A spin-3 Bose gas with collision energies 3, 2, 0, 7: bounds for all particle numbers

N bosons of spin f = 3 share one spatial mode, so each has 7 states. With n_F the number of pairs of total spin F = 0, 2, 4, 6,
H = 3 n₀ + 2 n₂ + 7 n₆.
Bound the ground-state energy E_N for every N, and the energy per pair e = lim 2E_N/N².

Bounds are rounded outwards (lower ones down, upper ones up).

The energy per pair is linear in the fractions x_F of pairs with each F, and any condensate bounds it from above. In one Zeeman state the x_F are squared Clebsch–Gordan coefficients, and the energies are about 7 for |3⟩, 3.818 for |2⟩, 3.753 for |1⟩ and 3.840 for |0⟩. The lowest has x = (0, 2/7, 20/77, 5/11). Among all superpositions of two Zeeman states, the following have the two lowest interior minima. The state √p |2⟩ + √(1 − p) |−2⟩ has (42/11) p² + (42/11) (1 − p)² + (216/77) p(1 − p), which is 201/77 ≤ 2.611 at p = 1/2. The state √p |3⟩ + √(1 − p) |−1⟩ has 7 p² + (289/77) (1 − p)² + (416/231) p(1 − p), which is at most 2.845 at p = 0.319. A search over all 7 amplitudes finds nothing below the best of these, so e ≤ 2.611, with x ≈ (0.143, 0, 0.545, 0.312).

For k = 1, …, 6, the rank-k multipole's square, N + 2 Σ R_k(F) n_F with the 6j symbol R_k(F) = 7{3 3 F; 3 3 k}, isn't negative. So G_k = Σ R_k(F) x_F ≥ −1/(N − 1), which tends to 0. Minimizing over the x_F under such conditions bounds e from below. Start from e ≥ 0 at x₄ = 1, and each time impose the violated one that gains most.
1. G₁ = (−12 x₀ − 9 x₂ − 2 x₄ + 9 x₆)/12 is −1/6 there. Imposing G₁ ≥ 0 gives e ≥ 1.272, at x₄ = 9/11 and x₆ = 2/11. In its place, G₂ (which was −0.50) would give 1.000.
2. G₂ = (60 x₀ + 19 x₂ − 30 x₄ + 25 x₆)/60 is −1/3 there. Imposing G₂ ≥ 0 gives e ≥ 2.610, at x₀ = 1/7, x₄ = 6/11 and x₆ = 24/77.
All 6 now hold. As Σ x_F = 1,
3 x₀ + 2 x₂ + 7 x₆ = 201/77 + (279/77) G₁ + (309/77) G₂ + (46/55) x₂,
so for every N, (201/77) N(N − 1) − (84/11) N ≤ 2E_N ≤ (201/77) N(N − 1).

The two sides meet: e = 201/77, against a mean of 26/7 over all pair states. So the condensate √(1/2) |2⟩ + √(1/2) |−2⟩ is a global minimum, and any other also has G₁ = G₂ = x₂ = 0. Unrounded, the best condensate has G₁ = 0, G₂ = 0, G₃ = 0, G₄ ≈ 0.42, G₅ = 0, G₆ ≈ 0.17.

At finite N, the bounds on E_N are:
N | ≥ (same certificate) | ≥ (linear program at this N) | ≤ (diagonalization) | ≤ (condensate)
8 | 42.5 | 42.5 | 50.5 | 73.1
9 | 59.6 | 59.6 | 70.8 | 94.0
12 | 126.4 | 126.4 | 139.2 | 172.3
16 | 252.1 | 252.1 | 269.2 | 313.3
24 | 628.8 | 628.8 | 654.3 | 720.5